Raising a lower bound with cutting planes, one fixed square at a time: some out-of-plane π and unpaired electrons of Ti(CH₃)(CO)₂⁺ with its Ti–C2 bond stretched to 3.80 Å

Ti(CH₃)(CO)₂⁺, trigonal planar at the metal, with its Ti–C2 bond stretched from 2.08 to 3.80 Å. Its heavy atoms lie in the yz plane. Bond lengths in Å: C6–O7, C8–O9 1.15. We keep 6 electrons in 6 atom-centred combinations of ROHF/def2-SVP orbitals of the triplet, and freeze the other 52. They are 1 = px(C6), 2 = px(O7), 3 = px(C8), 4 = px(O9), 5 = dxz(Ti), 6 = d(Ti).

Let a_p and b_p remove an up and a down electron from orbital p, and E_pq = a_p†a_q + b_p†b_q. Then H = Σ h_pq E_pq + ½ Σ (pq|rs) (E_pq E_rs − δ_qr E_ps) is defined by these rounded integrals, with h_pq = h_qp and (pq|rs) = (qp|rs) = (rs|pq). Any others are set to zero. That can drop small repulsion integrals, apart from their mean field, which we add to h. With that and the rounding, this H is only a model of the active space. Energies are in millihartree.
h11 = −1811, h22 = −2008, h33 = −1811, h44 = −2008, h55 = −1962, h66 = −1973, h12 = −177, h13 = −9, h14 = 3, h15 = 43, h23 = 3, h24 = −1, h25 = −8, h34 = −177, h35 = −43, h45 = 8
(11|11) = 652, (11|22) = 393, (11|33) = 152, (11|44) = 118, (11|55) = 259, (11|66) = 261, (22|22) = 844, (22|33) = 118, (22|44) = 98, (22|55) = 170, (22|66) = 180, (33|33) = 652, (33|44) = 393, (33|55) = 259, (33|66) = 261, (44|44) = 844, (44|55) = 170, (44|66) = 180, (55|55) = 666, (55|66) = 571, (66|66) = 592
(12|12) = 7, (15|15) = 2, (34|34) = 7, (35|35) = 2, (56|56) = 26
(11|12) = −2, (11|13) = −3, (11|15) = −2, (11|25) = 2, (11|35) = −4, (22|12) = −10, (22|15) = 3, (22|25) = −4, (22|35) = −2, (33|13) = −3, (33|15) = 4, (33|34) = −2, (33|35) = 2, (33|45) = −2, (44|15) = 2, (44|34) = −10, (44|35) = −3, (44|45) = 4, (55|12) = −6, (55|15) = 13, (55|25) = −3, (55|34) = −6, (55|35) = −13, (55|45) = 3, (66|12) = −5, (66|15) = 10, (66|25) = −3, (66|34) = −5, (66|35) = −10, (66|45) = 3

E₀ is the lowest energy of this finite-basis H for 6 electrons with total spin 1. ⟨H⟩ is linear in the moments γ_pq = ⟨E_pq⟩ and Γ(pq|rs) = ⟨E_pq E_rs⟩ − δ_qr γ_ps, the spin-free one- and two-electron reduced density matrices (RDMs). As H is real, we can take the state to be real, with γ_pq = γ_qp and Γ(pq|rs) = Γ(rs|pq) = Γ(qp|sr). Minimizing ⟨H⟩ over all values of the moments that meet a chosen set of necessary conditions is a semidefinite program, and gives a lower bound (the variational 2-RDM method, or bootstrap).

Our operators are the excitations E_pq, the triplet excitations M_pq = √6 b_p†a_q, the singlet pairs S_pq = b_q a_p + b_p a_q, the triplet pairs T_pq = √6 a_q a_p, the hole pairs S† and T†, and c_p = √2 a_p and c†. The square roots only clear fractions. Averaging a state over all directions of its spin leaves γ and Γ unchanged, so we always do so, for trial states too. Then γ and Γ determine the averages of our operators' products, through ⟨a_p†a_q⟩ = γ_pq/2, ⟨a_p†b_r†b_s a_q⟩ = [2Γ(pq|rs) + Γ(ps|rq)]/6 and ⟨a_p†a_r†a_s a_q⟩ = [Γ(pq|rs) − Γ(ps|rq)]/6, and the same with a and b exchanged.

The N-representability conditions that we impose are:
- Sum rules, two for the number of electrons and one for the total spin: Σ γ_pp = 6, Σ_r Γ(pq|rr) = 5γ_pq and Σ Γ(pq|qp) = −10.
- The square O†O has ⟨O†O⟩ ≥ 0 for every real combination O of the operators in a chosen basis, so that their moment matrix ⟨A†B⟩ is positive semidefinite. It has a block for each type of operator, and the constant 1 counts as type E. Complete blocks give the P (S, T), Q (S†, T†) and G (E, M) conditions.

For a cubic operator O, the three-body terms cancel in the anticommutator {O†, O} = O†O + OO†, which we take as its square. So ⟨{O†, O}⟩ ≥ 0 is one more condition on the same moments (Erdahl). Cubic operators in the basis get blocks of their own, with entries ⟨{A†, B}⟩. The blocks Ec and Ma hold the products E_pq c_r (spin 1/2) and M_pq a_r (spin 3/2), and if complete they give the T2 condition. Sc and Ta hold S_pq c_r (spin 1/2) and T_pq a_r (spin 3/2), and give T1. Not all are independent, as S_pq c_r + S_qr c_p + S_rp c_q = 0.

This H is small enough to diagonalize, so we do that first. To make a trial state, we take the main kets of the exact lowest state, and optimize and round their amplitudes. This trial state, which we don't normalize, gives an upper bound. In its kets, pq creates the singlet pair a_p†b_q† + a_q†b_p†, pp creates a_p†b_p†, and a lone p creates a_p†.
ψ = 500|22 44 5 6⟩ + 422|12 44 5 6⟩ + 422|22 34 5 6⟩ + 350|12 34 5 6⟩ + 165|11 44 5 6⟩ + 165|22 33 5 6⟩ + 135|11 34 5 6⟩ + 135|12 33 5 6⟩ − 89|22 44 1 6⟩ + 89|22 44 3 6⟩ + 84|12 44 3 6⟩ − 84|22 34 1 6⟩ + 64|11 44 2 6⟩ − 64|22 33 4 6⟩ + 60|11 34 2 6⟩ − 60|12 33 4 6⟩ + 52|11 33 5 6⟩ + 34|11 44 3 6⟩ − 34|22 33 1 6⟩ − 34|22 55 4 6⟩ + 34|44 55 2 6⟩ − 28|12 55 4 6⟩ + 28|34 55 2 6⟩ + 24|11 33 2 6⟩ − 24|11 33 4 6⟩ − 13|15 44 2 6⟩ − 13|22 35 4 6⟩ − 12|12 35 4 6⟩ − 12|15 34 2 6⟩ − 11|11 55 4 6⟩ + 11|33 55 2 6⟩ − 10|22 55 3 6⟩ + 10|44 55 1 6⟩ − 9|22 45 1 6⟩ − 9|25 44 3 6⟩ − 8|12 55 3 6⟩ + 8|34 55 1 6⟩ + 7|11 45 2 6⟩ + 7|25 33 4 6⟩ − 5|11 35 4 6⟩ − 5|15 33 2 6⟩ − 3|11 55 3 6⟩ − 3|15 44 3 6⟩ − 3|22 35 1 6⟩ + 3|33 55 1 6⟩
Its energy is U ≈ −8636.099, and its correlation energy, counted from the determinant of its most occupied natural orbitals, is 50. The orbitals hold 0.66, 1.36, 0.66, 1.36, 0.96 and 1.00 electrons. By the gap we mean U minus the lower bound, and by a gain or loss a rise or fall of the lower bound. We also use E₀ to judge our progress and decide when to stop.

We start with every linear and quadratic operator in the basis. The bound is then −8638.167.

Instead of enlarging the basis, we now add cutting planes: single conditions ⟨{O†, O}⟩ ≥ 0, in which O has up to 5 terms with fixed coefficients. The most violated cut on a few operators is the lowest eigenvector of their moment matrix at the minimizer. We also try 1 − θ times that matrix plus θ times the trial state's, which favours an O that nearly annihilates ψ. The eigenvectors are scaled and rounded to integers.

If the square averages to −v at the minimizer and to s in ψ, then moving the minimizer a fraction v/(v + s) of the way to ψ satisfies the cut. So its gain has the ceiling gap × v/(v + s). At each step we search the cubic operators for small sets that give a violated cut, and shortlist up to ten by cheap estimates that use ψ. We make their cuts for θ = 0, 0.5, 0.8 and 0.95, and discard any that the minimizer satisfies. We try the rest by solving again, and keep the best. Those that we show or work through are picked afterwards: the winner, and a random sample that favours cuts from the same set. Choices are made before rounding, and ties or very near ties are broken arbitrarily. Gains, losses and computed bounds follow from the rounded gaps, so a very small gain or loss shows as zero. Moments, matrix entries, weights and other diagnostics are each rounded from unrounded values, so they can disagree in the last digits, or show as zero when small. Numbers are computed in floating point unless they are called proved. Proved bounds are rounded outwards, and the windows between them come from the printed numbers, as do percentages. By the minimizer we mean the optimal moments, taken near their analytic centre if they aren't unique.

Step 1, showing only what we keep:
step | gap | θ | O | ⟨{O†, O}⟩ | in ψ | ceiling | gain
1 | 2.068 | 0.5 | 10 M34a5 + 10 M43a5 − 8 M33a5 + 8 M53a4 + 3 M53a5 | −9.2 | 1.8 | 1.73 | 0.102

Step 2. The gap is 1.966. We try 18 cuts, and show 8.
The minimizer has Γ(15|51) = −0.24 (−0.28 in ψ; coefficient 2 in ⟨H⟩, counting every term with this moment) and γ11 = 0.668 (0.663 in ψ). For A = T12a5 and B = T23a5,
⟨{A†, A}⟩ = 6 − 3γ11 − 3γ22 − 3γ55 + Γ(11|22) + Γ(11|55) − Γ(12|21) − Γ(15|51) + Γ(22|55) − Γ(25|52) = −0.0233
⟨{A†, B}⟩ = 3γ13 + Γ(12|23) − Γ(13|22) − Γ(13|55) + Γ(15|53) = −0.074, ⟨{B†, B}⟩ = 6 − 3γ22 − 3γ33 − 3γ55 + Γ(22|33) + Γ(22|55) − Γ(23|32) − Γ(25|52) + Γ(33|55) − Γ(35|53) = 1.28
In ψ, these entries are 0.00024; −0.012, 1.29.
θ | O | ⟨{O†, O}⟩ | in ψ | ceiling | gain
0 | 11A + B | −3.2 | 1.1 | 1.46 | 0.129
0.5 | 18A + B | −8.9 | 0.94 | 1.78 | 0.153
0.8 | 29A + B | −23 | 0.8 | 1.90 | 0.147
0.95 | A | −0.023 | 0.0002 | 1.95 | 0.103
0 | 2 E16c6 − E26c6 | −0.060 | 0 | 1.97 | 0.037
0.5 | 10 M12a5 + 10 M21a5 − 8 M11a5 − 2 M51a5 + M52a5 | −10 | 1.1 | 1.77 | 0.190
0.8 | 32 M51a2 − 4 M51a5 − 3 M52a5 + M52a3 | −25 | 5.3 | 1.62 | 0.101
0.5 | 2 S66c4 + S66c3 | −0.21 | 0 | 1.97 | 0.029
We keep the square of 10 M12a5 + 10 M21a5 − 8 M11a5 − 2 M51a5 + M52a5.

The dual solution is a certificate: it writes ⟨H⟩ as the bound plus nonnegative terms, such as weighted squares. A term's slack is its value in ψ, so the slacks add up to the gap and show where the bound, or ψ, falls short. In a tight certificate, an operator's square can therefore have a large weight only if the operator nearly annihilates ψ. A certificate's split into squares isn't unique, so squares that we quote in different places can come from different splits.

Step 3. The gap is 1.776. We try 8 cuts, and show 4.
Slack in each block or other part of the certificate, leaving out any that rounds to zero: E 0.76, M 0.32, S 0.47, S† 0.09, T 0.01, T† 0.03, cuts 0.10.
Terms with most slack, taking at most one from each block: the square of E44 + 0.96 E22 + 0.77 E33 − 3.47 + … with weight 233 has 0.34; the square of S11 − 0.85 S33 − 0.55 S15 + 0.54 S25 + … with weight 6.8 has 0.30; the square of M44 + 0.93 M22 + 0.78 M12 + 0.77 M34 + … with weight 14 has 0.15.
The minimizer has Γ(12|66) = 0.854 (0.873 in ψ; coefficient −10 in ⟨H⟩). For A = E16c6 and B = E26c6,
⟨{A†, A}⟩ = γ11 − Γ(11|66) + Γ(66|66) = −0.00159
⟨{A†, B}⟩ = γ12 − Γ(12|66) = 0.01528, ⟨{B†, B}⟩ = γ22 − Γ(22|66) + Γ(66|66) = 0.010
In ψ, these entries are 0; 0, 0.
θ | O | ⟨{O†, O}⟩ | in ψ | ceiling | gain
0 | 2A − B | −0.057 | 0 | 1.78 | 0.041
0.95 | 2 E36c6 − E46c6 | −0.057 | 0 | 1.78 | 0.041
0.5 | 24 M43a4 + 5 M53a4 − 3 M34a5 + M43a5 | −1.8 | 0.82 | 1.22 | 0.079
0 | 2 S66c2 + S66c1 | −0.23 | 0 | 1.78 | 0.039
We keep the square of 24 M43a4 + 5 M53a4 − 3 M34a5 + M43a5. To see why M43a4 and M34a5 go together, note that M43a4|12 33 4 6⟩ = −M34a5|12 44 5 6⟩. These kets have amplitudes −60 and 422 in ψ, so they cancel in M43a4 − 0.14 M34a5. Its square averages to 0.0030 in ψ, against 0.028 for M43a4 alone.

Step 4. The gap is 1.697. We try 13 cuts, and show 7.
The minimizer has Γ(45|54) = −0.696 (−0.675 in ψ; coefficient 0 in ⟨H⟩) and Γ(35|54) = −0.420 (−0.413 in ψ; coefficient 0 in ⟨H⟩). For A = S45c3, B = S33c5, C = S44c5 and D = S14c5,
⟨{A†, A}⟩ = 4 − 2γ33 − 2γ44 − 2γ55 + Γ(33|44) + Γ(33|55) + 2Γ(44|55) + 2Γ(45|54) = 0.469
⟨{A†, B}⟩ = 2γ34 − 2Γ(33|34) − 2Γ(34|55) − 2Γ(35|54) = 0.424, ⟨{B†, B}⟩ = 8 − 8γ33 − 4γ55 + 4Γ(33|33) + 4Γ(33|55) = 1.668
⟨{A†, C}⟩ = 2γ34 − 2Γ(34|44) + 2Γ(35|54) = −0.420, ⟨{B†, C}⟩ = 4Γ(34|34) = 0.980, ⟨{C†, C}⟩ = 8 − 8γ44 − 4γ55 + 4Γ(44|44) + 4Γ(44|55) = 1.692
⟨{A†, D}⟩ = γ13 − Γ(13|44) − Γ(14|43) + Γ(15|53) = −0.10, ⟨{B†, D}⟩ = 4Γ(13|43) = 0.00, ⟨{C†, D}⟩ = −4γ14 + 4Γ(14|44) + 2Γ(14|55) = 0.00, ⟨{D†, D}⟩ = 4 − 2γ11 − 2γ44 − 2γ55 + 2Γ(11|44) + Γ(11|55) + 2Γ(14|41) + Γ(44|55) = 0.86
In ψ, these entries are 0.5039; 0.4349, 1.7146; −0.4018, 0.9954, 1.6716; −0.029, −0.009, −0.001, 0.86.
θ | O | ⟨{O†, O}⟩ | in ψ | ceiling | gain
0 | 7A − 4B + 4C + D | −2.4 | 0.68 | 1.32 | 0.057
0.5 | 10A − 6B + 6C + D | −5.1 | 0.60 | 1.52 | 0.058
0.8 | 15A − 9B + 9C + D | −11 | 0.6 | 1.61 | 0.055
0.95 | 25A − 15B + 15C + D | −29 | 1.0 | 1.64 | 0.050
0 | 2 E36c6 − E46c6 | −0.058 | 0 | 1.70 | 0.043
0.95 | 2 S66c2 + S66c1 | −0.21 | 0 | 1.70 | 0.030
0.5 | 2 S66c4 + S66c3 | −0.22 | 0 | 1.70 | 0.040
We keep the square of 10 S45c3 − 6 S33c5 + 6 S44c5 + S14c5.

Step 5. The gap is 1.639. We try 19 cuts, and show 8.
The minimizer has Γ(35|53) = −0.259 (−0.285 in ψ; coefficient 2 in ⟨H⟩) and Γ(15|53) = −0.08 (−0.02 in ψ; coefficient 0 in ⟨H⟩). For A = T34a5, B = T14a5 and C = T23a5,
⟨{A†, A}⟩ = 6 − 3γ33 − 3γ44 − 3γ55 + Γ(33|44) + Γ(33|55) − Γ(34|43) − Γ(35|53) + Γ(44|55) − Γ(45|54) = −0.00453
⟨{A†, B}⟩ = −3γ13 + Γ(13|44) + Γ(13|55) − Γ(14|43) − Γ(15|53) = 0.077, ⟨{B†, B}⟩ = 6 − 3γ11 − 3γ44 − 3γ55 + Γ(11|44) + Γ(11|55) − Γ(14|41) − Γ(15|51) + Γ(44|55) − Γ(45|54) = 1.27
⟨{A†, C}⟩ = 3γ24 + Γ(23|34) − Γ(24|33) − Γ(24|55) + Γ(25|54) = 0.049, ⟨{B†, C}⟩ = Γ(12|43) − Γ(13|42) = 1.17, ⟨{C†, C}⟩ = 6 − 3γ22 − 3γ33 − 3γ55 + Γ(22|33) + Γ(22|55) − Γ(23|32) − Γ(25|52) + Γ(33|55) − Γ(35|53) = 1.29
In ψ, these entries are 0.00024; 0.0119, 1.29; 0.0105, 1.15, 1.29.
θ | O | ⟨{O†, O}⟩ | in ψ | ceiling | gain
0 | 14A − 2B + C | −2.1 | 1.5 | 0.96 | 0.060
0.5 | 22A − 2B + C | −5.1 | 1.4 | 1.29 | 0.066
0.8 | 40A − B + C | −9.3 | 0.55 | 1.55 | 0.035
0.95 | 40A − B | −12 | 0.7 | 1.55 | 0.049
0 | 2 S66c2 + S66c1 | −0.20 | 0 | 1.64 | 0.031
0.95 | 2 S66c4 + S66c3 | −0.23 | 0 | 1.64 | 0.039
0.8 | 12 T34a5 + 6 T23a4 − 5 T12a4 − T14a5 + T23a5 | −3.1 | 0.20 | 1.54 | 0.022
0.5 | 21 T34a5 − T14a5 | −4.0 | 0.90 | 1.34 | 0.057
We keep the square of 22 T34a5 − 2 T14a5 + T23a5.

Step 6. The gap is 1.573. We try 9 cuts, and show 4.
The minimizer has Γ(34|66) = 0.855 (0.873 in ψ; coefficient −10 in ⟨H⟩) and Γ(33|66) = 0.669 (0.663 in ψ). For A = E36c6 and B = E46c6,
⟨{A†, A}⟩ = γ33 − Γ(33|66) + Γ(66|66) = −0.002
⟨{A†, B}⟩ = γ34 − Γ(34|66) = 0.015, ⟨{B†, B}⟩ = γ44 − Γ(44|66) + Γ(66|66) = 0.009
In ψ, these entries are 0; 0, 0.
θ | O | ⟨{O†, O}⟩ | in ψ | ceiling | gain
0 | 2A − B | −0.059 | 0 | 1.57 | 0.047
0.5 | 2 S66c2 + S66c1 | −0.19 | 0 | 1.57 | 0.028
0.8 | S66c4 + S66c5 | −0.024 | 0 | 1.57 | 0.014
0.95 | 30 T12a5 − 13 T12a4 + 11 T23a4 − T14a5 + T23a5 | −7.7 | 0.34 | 1.51 | 0.006
We keep the square of 2 E36c6 − E46c6.

Step 7. The gap is 1.526. We try 15 cuts, and show 8.
The minimizer has Γ(45|54) = −0.691 (−0.675 in ψ; coefficient 0 in ⟨H⟩) and Γ(15|53) = −0.08 (−0.02 in ψ; coefficient 0 in ⟨H⟩). For A = S45c3, B = S35c4 and C = S15c4,
⟨{A†, A}⟩ = 4 − 2γ33 − 2γ44 − 2γ55 + Γ(33|44) + Γ(33|55) + 2Γ(44|55) + 2Γ(45|54) = 0.4752
⟨{A†, B}⟩ = −2 + γ33 + γ44 + γ55 − Γ(33|55) + Γ(34|43) − Γ(35|53) − Γ(44|55) − Γ(45|54) = 0.5494, ⟨{B†, B}⟩ = 4 − 2γ33 − 2γ44 − 2γ55 + Γ(33|44) + 2Γ(33|55) + 2Γ(35|53) + Γ(44|55) = 0.645
⟨{A†, C}⟩ = γ13 − Γ(13|55) + Γ(14|43) − Γ(15|53) = 0.08, ⟨{B†, C}⟩ = −2γ13 + Γ(13|44) + 2Γ(13|55) + 2Γ(15|53) = −0.13, ⟨{C†, C}⟩ = 4 − 2γ11 − 2γ44 − 2γ55 + Γ(11|44) + 2Γ(11|55) + 2Γ(15|51) + Γ(44|55) = 0.96
In ψ, these entries are 0.5039; 0.5523, 0.6077; 0.021, −0.017, 0.913.
θ | O | ⟨{O†, O}⟩ | in ψ | ceiling | gain
0 | 6A − 5B − C | −1.0 | 0.69 | 0.90 | 0.052
0.5 | 8A − 7B − C | −1.7 | 0.51 | 1.17 | 0.060
0.8 | 12A − 11B − C | −2.4 | 0.32 | 1.35 | 0.034
0.95 | 20A − 18B − C | −3.4 | 0.26 | 1.42 | 0.013
0.95 | 2 E16c6 − E26c6 | −0.057 | 0 | 1.53 | 0.041
0.95 | 11 S55c2 − 8 S55c1 − 4 S35c1 − 3 S11c5 + 2 S45c1 | −6.2 | 2.2 | 1.13 | 0.035
0.95 | 40 S45c3 − 36 S35c4 + 3 S13c4 − 3 S14c3 − 2 S15c4 | −20 | 1.0 | 1.45 | 0.025
0 | 2 S66c2 − S66c5 | −0.063 | 0 | 1.53 | 0.014
We keep the square of 8 S45c3 − 7 S35c4 − S15c4. Note that S45c3|12 34 5 6⟩ = S35c4|12 34 5 6⟩ and S45c3|12 35 4 6⟩ = S35c4|12 34 5 6⟩. In ψ, |12 34 5 6⟩ and |12 35 4 6⟩ have amplitudes 350 and −12, so they cancel in S45c3 − 0.97 S35c4. Its square averages to 0.0042 in ψ, against 0.50 for S45c3 alone.

Step 8. The gap is 1.466. We try 16 cuts, and show 7.
The minimizer has Γ(16|63) = −0.09 (0.01 in ψ; coefficient 0 in ⟨H⟩). For A = S36c4, B = S46c3 and C = S16c4,
⟨{A†, A}⟩ = 4 − 2γ33 − 2γ44 − 2γ66 + Γ(33|44) + 2Γ(33|66) + 2Γ(36|63) + Γ(44|66) = 0.582
⟨{A†, B}⟩ = −2 + γ33 + γ44 + γ66 − Γ(33|66) + Γ(34|43) − Γ(36|63) − Γ(44|66) − Γ(46|64) = 0.559, ⟨{B†, B}⟩ = 4 − 2γ33 − 2γ44 − 2γ66 + Γ(33|44) + Γ(33|66) + 2Γ(44|66) + 2Γ(46|64) = 0.543
⟨{A†, C}⟩ = −2γ13 + Γ(13|44) + 2Γ(13|66) + 2Γ(16|63) = −0.181, ⟨{B†, C}⟩ = γ13 − Γ(13|66) + Γ(14|43) − Γ(16|63) = 0.106, ⟨{C†, C}⟩ = 4 − 2γ11 − 2γ44 − 2γ66 + Γ(11|44) + 2Γ(11|66) + 2Γ(16|61) + Γ(44|66) = 0.90
In ψ, these entries are 0.580; 0.554, 0.551; 0.00, 0.01, 0.89.
θ | O | ⟨{O†, O}⟩ | in ψ | ceiling | gain
0 | 3A − 3B + C | −0.76 | 1.0 | 0.63 | 0.007
0.5 | 5A − 5B + C | −1.8 | 1.4 | 0.82 | 0.007
0.8 | 9A − 9B + C | −3.7 | 2.6 | 0.86 | 0.003
0.95 | 12 S55c2 − 8 S55c1 − 4 S35c1 − 3 S11c5 + 2 S45c1 | −5.1 | 2.4 | 1.00 | 0.016
0 | 4 S36c4 − 4 S46c3 + 2 S16c4 − S26c3 | −1.8 | 1.6 | 0.78 | 0.009
0.8 | 2 S66c2 + S66c1 | −0.20 | 0 | 1.47 | 0.022
0.5 | 25 T34a5 − 23 T12a5 − 4 T13a5 − 3 T14a5 + 3 T24a5 | −12 | 4.5 | 1.07 | 0.040
We keep the square of 25 T34a5 − 23 T12a5 − 4 T13a5 − 3 T14a5 + 3 T24a5.

Step 9. The gap is 1.426. We try 15 cuts, and show 5.
The minimizer has Γ(12|66) = 0.854 (0.873 in ψ; coefficient −10 in ⟨H⟩) and Γ(11|66) = 0.669 (0.663 in ψ). For A = E16c6 and B = E26c6,
⟨{A†, A}⟩ = γ11 − Γ(11|66) + Γ(66|66) = −0.002
⟨{A†, B}⟩ = γ12 − Γ(12|66) = 0.015, ⟨{B†, B}⟩ = γ22 − Γ(22|66) + Γ(66|66) = 0.009
In ψ, these entries are 0; 0, 0.
θ | O | ⟨{O†, O}⟩ | in ψ | ceiling | gain
0 | 2A − B | −0.059 | 0 | 1.43 | 0.021
0.5 | 15 M21a2 − 9 M11a2 − 7 M51a2 + 4 M12a5 + M52a5 | −3.0 | 0.85 | 1.11 | 0.118
0.8 | 40 M21a2 − 11 M51a2 + 6 M12a5 + M52a5 | −4.6 | 2.6 | 0.91 | 0.049
0 | 7 S55c1 − 5 S55c2 + 2 S11c5 + 2 S35c1 − 2 S45c1 | −3.2 | 1.2 | 1.04 | 0.020
0.5 | 2 S66c2 − S66c5 | −0.069 | 0 | 1.43 | 0.009
We keep the square of 15 M21a2 − 9 M11a2 − 7 M51a2 + 4 M12a5 + M52a5. Note that M21a2|11 34 2 6⟩ = −M12a5|22 34 5 6⟩. These kets have amplitudes 60 and 422 in ψ, so they cancel in M21a2 + 0.14 M12a5. Its square averages to 0.0030 in ψ, against 0.028 for M21a2 alone.

Step 10. The gap is 1.308. We try 14 cuts, and show 4.
Terms with most slack: the square of E44 + 0.78 E22 + 0.74 E33 − 3.14 + … with weight 277 has 0.28; the square of S33 − 0.97 S34 + 0.49 S44 + 0.13 S12 + … with weight 19 has 0.13; the square of T34a5 − 0.09 T14a5 + 0.05 T23a5 with weight 23 has 0.06.
The minimizer has Γ(12|66) = 0.855 (0.873 in ψ; coefficient −10 in ⟨H⟩) and Γ(11|66) = 0.669 (0.663 in ψ). For A = E16c6 and B = E26c6,
⟨{A†, A}⟩ = γ11 − Γ(11|66) + Γ(66|66) = −0.0025
⟨{A†, B}⟩ = γ12 − Γ(12|66) = 0.015, ⟨{B†, B}⟩ = γ22 − Γ(22|66) + Γ(66|66) = 0.009
In ψ, these entries are 0; 0, 0.
θ | O | ⟨{O†, O}⟩ | in ψ | ceiling | gain
0 | 2A − B | −0.061 | 0 | 1.31 | 0.018
0.5 | 10 S25c1 − 9 S15c2 − 6 S55c1 − S11c5 − S35c1 | −5.6 | 1.5 | 1.03 | 0.029
0.5 | 10 S25c1 − 9 S15c2 − 2 S55c1 | −2.4 | 0.45 | 1.10 | 0.013
0.8 | 2 S66c2 + S66c1 | −0.24 | 0 | 1.31 | 0.018
We keep the square of 10 S25c1 − 9 S15c2 − 6 S55c1 − S11c5 − S35c1. Note that S25c1|12 34 5 6⟩ = S15c2|12 34 5 6⟩ and S25c1|15 34 2 6⟩ = S15c2|12 34 5 6⟩. In ψ, |12 34 5 6⟩ and |15 34 2 6⟩ have amplitudes 350 and −12, so they cancel in S25c1 − 0.97 S15c2. Its square averages to 0.0042 in ψ, against 0.50 for S25c1 alone.

Step 11. The gap is 1.279. We try 9 cuts, and show 6.
Slack by part: E 0.58, M 0.12, S 0.22, S† 0.07, T† 0.02, cuts 0.27.
The minimizer has Γ(12|66) = 0.858 (0.873 in ψ; coefficient −10 in ⟨H⟩) and Γ(22|66) = 1.348 (1.356 in ψ). For A = S66c2 and B = S66c1,
⟨{A†, A}⟩ = 8 − 4γ22 − 8γ66 + 4Γ(22|66) + 4Γ(66|66) = 0.000
⟨{A†, B}⟩ = −4γ12 + 4Γ(12|66) = −0.048, ⟨{B†, B}⟩ = 8 − 4γ11 − 8γ66 + 4Γ(11|66) + 4Γ(66|66) = 0.034
In ψ, these entries are 0; 0, 0.
θ | O | ⟨{O†, O}⟩ | in ψ | ceiling | gain
0 | 3A + 2B | −0.44 | 0 | 1.28 | 0.008
0.8 | 3 E16c6 − 2 E26c6 | −0.11 | 0 | 1.28 | 0.008
0.95 | 5 S25c1 − 3 S11c5 + 3 S22c5 | −0.62 | 0.054 | 1.18 | 0.011
0 | 12 S25c1 − 7 S11c5 + 7 S22c5 + S35c1 | −4.2 | 0.77 | 1.08 | 0.014
0.5 | 7 S33c4 + S44c5 | −0.076 | 0.054 | 0.75 | 0.012
0 | S66c2 − S66c5 | −0.038 | 0 | 1.28 | 0.020
We keep the square of S66c2 − S66c5.

Step 12. The gap is 1.259. We try 16 cuts, and show 7.
The minimizer has Γ(16|63) = −0.09 (0.01 in ψ; coefficient 0 in ⟨H⟩). For A = S16c2, B = S26c1 and C = S36c2,
⟨{A†, A}⟩ = 4 − 2γ11 − 2γ22 − 2γ66 + Γ(11|22) + 2Γ(11|66) + 2Γ(16|61) + Γ(22|66) = 0.5713
⟨{A†, B}⟩ = −2 + γ11 + γ22 + γ66 − Γ(11|66) + Γ(12|21) − Γ(16|61) − Γ(22|66) − Γ(26|62) = 0.5567, ⟨{B†, B}⟩ = 4 − 2γ11 − 2γ22 − 2γ66 + Γ(11|22) + Γ(11|66) + 2Γ(22|66) + 2Γ(26|62) = 0.554
⟨{A†, C}⟩ = −2γ13 + Γ(13|22) + 2Γ(13|66) + 2Γ(16|63) = −0.196, ⟨{B†, C}⟩ = γ13 + Γ(12|23) − Γ(13|66) − Γ(16|63) = 0.1085, ⟨{C†, C}⟩ = 4 − 2γ22 − 2γ33 − 2γ66 + Γ(22|33) + Γ(22|66) + 2Γ(33|66) + 2Γ(36|63) = 0.875
In ψ, these entries are 0.580; 0.554, 0.551; 0.00, 0.01, 0.89.
θ | O | ⟨{O†, O}⟩ | in ψ | ceiling | gain
0 | 3A − 3B + C | −0.84 | 1.0 | 0.57 | 0.005
0.5 | 5A − 5B + C | −1.9 | 1.4 | 0.72 | 0.004
0.8 | 9A − 9B + C | −3.6 | 2.6 | 0.73 | 0.002
0.8 | 7 S11c2 − S22c5 | −0.071 | 0.054 | 0.72 | 0.014
0.5 | 16 S45c3 − 14 S35c4 − 4 S15c4 + 4 S25c4 − 3 S15c3 | −7.9 | 4.1 | 0.83 | 0.034
0.95 | 7 S33c4 + S44c5 | −0.063 | 0.054 | 0.68 | 0.009
0.5 | 33 T12a5 + 3 T23a5 − 2 T14a5 | −5.4 | 2.2 | 0.89 | 0.023
We keep the square of 16 S45c3 − 14 S35c4 − 4 S15c4 + 4 S25c4 − 3 S15c3.

Steps 13 and 14, showing only what we keep:
step | gap | θ | O | ⟨{O†, O}⟩ | in ψ | ceiling | gain
13 | 1.225 | 0.5 | 11 T12a5 + 5 T34a5 − T14a5 + T23a5 | −0.72 | 0.24 | 0.92 | 0.019
14 | 1.206 | 0.5 | 10 S25c1 − 4 S11c5 + 4 S22c5 − 3 S15c2 − S35c2 | −3.8 | 0.56 | 1.05 | 0.028

With 14 cuts, the bound is −8637.277 and the gap is 1.178. We stop here to keep the program small. These are the cuts' weights in the final certificate, and what each is now worth:
step | gain when added | weight now | loss if removed now
1 | 0.102 | 0 | 0.000
2 | 0.190 | 0 | 0.000
3 | 0.079 | 0.066 | 0.079
4 | 0.058 | 0.022 | 0.069
5 | 0.066 | 0.023 | 0.036
6 | 0.047 | 1.4 | 0.078
7 | 0.060 | 0.026 | 0.008
8 | 0.040 | 0.0067 | 0.057
9 | 0.118 | 0.044 | 0.076
10 | 0.029 | 0.021 | 0.044
11 | 0.020 | 1.8 | 0.046
12 | 0.034 | 0.0065 | 0.037
13 | 0.019 | 0.069 | 0.037
14 | 0.028 | 0.012 | 0.028
Putting the cuts' terms into the basis instead (39 more operators), so that the solver can choose the coefficients, leaves a gap of 0.953.

For comparison, we can always take the most violated cut that we find, with θ = 0. To offset the factors √6, we divide the violations in blocks Ma and Ta by 1.5 before comparing them. That gives these cuts and gaps: 4 E63c4 − 4 E64c3 + E61c4 → 2.035; E61c2 − E62c1 → 1.984; 2 S66c2 + S66c1 → 1.952; 2 S66c4 + S66c3 → 1.912; 6 S36c4 − 6 S46c3 + S36c5 → 1.848; 9 S45c3 − 6 S33c5 + 5 S44c5 + 3 S55c3 → 1.744; 8 S25c1 − 5 S11c5 + 5 S22c5 − 2 S55c1 → 1.619; 8 S16c2 − 8 S26c1 + 3 S36c2 − 3 S46c2 + 2 S36c1 → 1.612; 6 S16c2 − 6 S26c1 + 3 S36c2 − 2 S46c1 → 1.608; 10 E62c1 − 9 E61c2 − 2 E64c1 + E61c5 + E62c5 → 1.594. After as many cuts, the search above had 1.279.

Completing every cubic block would leave a gap of 0.082.

The sum-of-squares certificate for the conditions that we chose, rounded to rational numbers and verified in exact arithmetic, proves E₀ ≥ −8637.278.

With the trial state, we have proved −8637.278 ≤ E₀ ≤ −8636.098, a window of 1.180, or 2.4% of ψ's correlation energy. Our earlier diagonalization gave E₀ ≈ −8636.130, so the lower bound is off by 1.148 and the upper by 0.032.